Anisotropic chiral two-photon Rabi model with a Kerr term: bounds on ⟨b†b⟩

A doublet (σz = ±1, σ₊ = σ₋† = |↑⟩⟨↓|) couples to untruncated oscillators a and b. In units of a's quantum,
H = a†a + 1.25b†b + 1.5σz + 0.02a†²a² + 0.1(a²σ₊ + a†²σ₋) + 0.25(b†²σ₊ + b²σ₋).
Enclose ⟨b†b⟩ in the lowest of the states that H connects to |0,1,↓⟩ (no quanta in a, one in b).

Bounds are rounded outwards (lower ones down, upper ones up), and pivots are rounded down. Widths come from the printed numbers.

a²σ₊ annihilates |0,1,↓⟩, and b†²σ₊ and a†²σ₋ alternately generate |0,1,↓⟩, |0,3,↑⟩, |2,3,↓⟩, |2,5,↑⟩, |4,5,↓⟩, …. In this chain d(n) = ⟨n|H|n⟩ and β(n) = ⟨n−1|H|n⟩², counting sites from 0.
|2j,2j+1,↓⟩: d(2j) = 2j + 1.25(2j+1) − 1.5 + 0.02(2j)(2j−1) = 0.08j² + 4.46j − 0.25, β(2j) = 0.01(2j)(2j−1).
|2j,2j+3,↑⟩: d(2j+1) = 2j + 1.25(2j+3) + 1.5 + 0.02(2j)(2j−1) = 0.08j² + 4.46j + 5.25, β(2j+1) = 0.0625(2j+3)(2j+2).
Thus d = −0.25, 5.25, 4.29, 9.79, 8.99, 14.49, 13.85, 19.35, … and β = 0, 0.375, 0.02, 1.25, 0.12, 2.625, 0.3, 4.5, ….

The lowest state is a trial state for H + εb†b, whose lowest level therefore obeys E(ε) ≤ E(0) + ε⟨b†b⟩. So E(0) is needed from above, and E(±ε) from below. The state ψ = (100, −11) has Σψ² = 10121 and Σdψ² = −2500 + 635.25 = −1864.75, and the links subtract 2(1100√0.375) ≥ 1347.2, so ⟨H⟩ ≤ (−1864.75 − 1347.2)/10121 ≤ −0.3173. Its own value of b†b, (10000 + 363)/10121 ≈ 1.02, is no bound.

For ε = 0.05, d(2j) = 0.08j² + 4.56j − 0.2 and d(2j+1) = 0.08j² + 4.56j + 5.4. For any weight q > 0, a link can lower the energy by at most qψ(n)² + (β/q)ψ(n−1)², by a completed square. So H ≥ diag R, with R(n) = d(n) − q(n) − β(n+1)/q(n+1) and q(0) = 0. The weights q(2j) = 1.25(2j) and q(2j+1) = 1.25(2j+3) give
R(2j) = 0.08j² + 4.56j − 0.2 − 1.25(2j) − 0.05(2j+2) = 0.08j² + 1.96j − 0.3,
R(2j+1) = 0.08j² + 4.56j + 5.4 − 1.25(2j+3) − 0.008(2j+1) = 0.08j² + 2.044j + 1.642.
Beyond site 3, R(n) ≥ R(4) = 3.94 ≥ x = −0.2664, so there the pivots of H − x, eliminated inwards by p(n) = d(n) − x − β(n+1)/p(n+1), are at least q(n). From q(4) = 5, rounding down:
p(3): 10.3064 − 0.12/5 → 10.2824
p(2): 4.7064 − 1.25/10.2824 → 4.5848
p(1): 5.6664 − 0.02/4.5848 → 5.662
p(0): 0.0664 − 0.375/5.662 → 0.0001
All are positive, so E(0.05) ≥ −0.2664.

For ε = −0.05, d(2j) = 0.08j² + 4.36j − 0.3 and d(2j+1) = 0.08j² + 4.36j + 5.1. The same q gives R(2j) = 0.08j² + 1.76j − 0.4 and R(2j+1) = 0.08j² + 1.844j + 1.342. Beyond site 3, R(n) ≥ R(4) = 3.44 ≥ x = −0.3688, and from q(4) = 5:
p(3): 9.9088 − 0.12/5 → 9.8848
p(2): 4.5088 − 1.25/9.8848 → 4.3823
p(1): 5.4688 − 0.02/4.3823 → 5.4642
p(0): 0.0688 − 0.375/5.4642 → 0.0001
So E(−0.05) ≥ −0.3688.

Hence ⟨b†b⟩ ≥ (−0.2664 + 0.3173)/0.05 = 1.018 and ⟨b†b⟩ ≤ (−0.3173 + 0.3688)/0.05 = 1.03. With more digits in the energies, and ⟨b†b⟩ ≈ 1.02 as the scale:
last site kept | ε | lower | upper | width/⟨b†b⟩
1 | ±0.1 | 1.0222 | 1.0259 | 0.0036
1 | ±0.01 | 1.014 | 1.034 | 0.020
1 | ±0.001 | 0.92 | 1.12 | 0.20
3 | ±0.1 | 1.0231 | 1.0249 | 0.0018
3 | ±0.01 | 1.02388 | 1.02406 | 1.8e-4
3 | ±0.001 | 1.023957 | 1.023982 | 2.5e-5
5 | ±0.1 | 1.0231 | 1.0249 | 0.0018
5 | ±0.01 | 1.02388 | 1.02406 | 1.8e-4
5 | ±0.001 | 1.023960 | 1.023978 | 1.8e-5

The curvature −E″(0) ≈ 0.017 adds about 0.017|ε| to the width at small ε, while errors in the energies are divided by |ε|. From the row with last site 5 and ε = ±0.001, 1.023960 ≤ ⟨b†b⟩ ≤ 1.023978.